A relativistic kinetic energy with a quadratic-plus-quartic potential in three dimensions

(a) A particle in three dimensions has H = √(p² + M²) + V with M = 1 and V = r⁴/4 + r²/4 (ħ = c = 1). Enclose its lowest energy E₀.
(b) As in (a), with V = r⁴/2 + r²/4.

Bounds are rounded outwards (lower ones down, upper ones up), and Kato's constant is rounded down. Gaps and percentages come from the rounded numbers as printed.

(a) As e^(−t|p|) preserves positivity, Barta's |p| ≥ (|p|φ)/φ holds for φ > 0. On the Poisson kernel b(b² + r²)^(−2), and on its integral over b, |p| acts as −∂/∂b. By Cauchy–Schwarz, √(p² + M²) ≥ k|p| + M√(1 − k²) for 0 ≤ k ≤ 1.

Kato's inequality has the constant 2/π > 5/8 here, so |p| ≥ (5/8)/r. With k = 3/5 and U = V + (3/5)((5/8)/r),
  r(U − 2/3) = r⁵/4 + r³/4 − 2r/3 + 3/8 = r(r − 2/3)²(r²/4 + r/3 + 7/12) + (17/27)(r − 25/34)² + 127/3672 ≥ 0
so E₀ ≥ 2/3 + 4/5 = 22/15 > 1.46.

φ = (1 + r²)^(−1) gives |p| ≥ 2/(1 + r²). With k = 4/5 and U = V + (4/5)(2/(1 + r²)),
  (r² + 1)(U − 37/30) = r⁶/4 + r⁴/2 − 59r²/60 + 11/30 = (r² − 2/3)²(r²/4 + 33/40) + r⁴/120 + r²/180 ≥ 0
so E₀ ≥ 37/30 + 3/5 = 11/6 > 1.83.

φ = (9/4 + r²)^(−2) gives |p| ≥ (9/2 − 2r²/3)/(9/4 + r²). With k = 4/5 and U = V + (4/5)((9/2 − 2r²/3)/(9/4 + r²)),
  (4r² + 9)(U − 11/8) = r⁶ + 13r⁴/4 − 323r²/60 + 81/40 = (r² − 2/3)²(r² + 729/160) + 13r⁴/480 + 89r²/360 ≥ 0
so E₀ ≥ 11/8 + 3/5 = 79/40 > 1.97.

Upper bound. The state ψ = e^(−a²r²/2) has ⟨H⟩ ≤ √(3a²/2 + 1) + 15/(16a⁴) + 3/(8a²), by concavity of the root. That is least near a = 1.37, and a = 4/3 gives E₀ ≤ √33/3 + 1215/4096 + 27/128 < 2.43.

So 1.97 ≤ E₀ ≤ 2.43, a gap of 34% of the height above M + min V (1.34). Numerically (uncertified) E₀ ≈ 2.339. On the same scale the lower bounds 1.46, 1.83 and 1.97 miss it by 66%, 38% and 28%, and the upper by 6.8%.

(b) Kato's inequality has the constant 2/π > 5/8 here, so |p| ≥ (5/8)/r. With k = 3/5 and U = V + (3/5)((5/8)/r),
  r(U − 3/4) = r⁵/2 + r³/4 − 3r/4 + 3/8 = r(r − 2/3)²(r²/2 + 2r/3 + 11/12) + (25/27)(r − 5/8)² + 23/1728 ≥ 0
so E₀ ≥ 3/4 + 4/5 = 31/20 = 1.55.

φ = (1 + r²)^(−1) gives |p| ≥ 2/(1 + r²). With k = 4/5 and U = V + (4/5)(2/(1 + r²)),
  (r² + 1)(U − 103/80) = r⁶/2 + 3r⁴/4 − 83r²/80 + 5/16 = (r² − 1/2)²(r²/2 + 5/4) + 7r²/80 ≥ 0
so E₀ ≥ 103/80 + 3/5 = 151/80 > 1.88.

φ = (16/9 + r²)^(−2) gives |p| ≥ (4 − 3r²/4)/(16/9 + r²). With k = 4/5 and U = V + (4/5)((4 − 3r²/4)/(16/9 + r²)),
  (9r² + 16)(U − 3/2) = 9r⁶/2 + 41r⁴/4 − 149r²/10 + 24/5 = (9/2)r²(r² − 2/3)² + (65/4)(r² − 13/25)² + 203/500 ≥ 0
so E₀ ≥ 3/2 + 3/5 = 21/10 = 2.1.

Upper bound. The state ψ = e^(−a²r²/2) has ⟨H⟩ ≤ √(3a²/2 + 1) + 15/(8a⁴) + 3/(8a²), by concavity of the root. That is least near a = 1.54, and a = 3/2 gives E₀ ≤ √70/4 + 10/27 + 1/6 = 29/54 + √70/4 < 2.63.

So 2.10 ≤ E₀ ≤ 2.63, a gap of 35% of the height above M + min V (1.53). Numerically (uncertified) E₀ ≈ 2.527. On the same scale the lower bounds 1.55, 1.88 and 2.10 miss it by 64%, 42% and 28%, and the upper by 6.7%.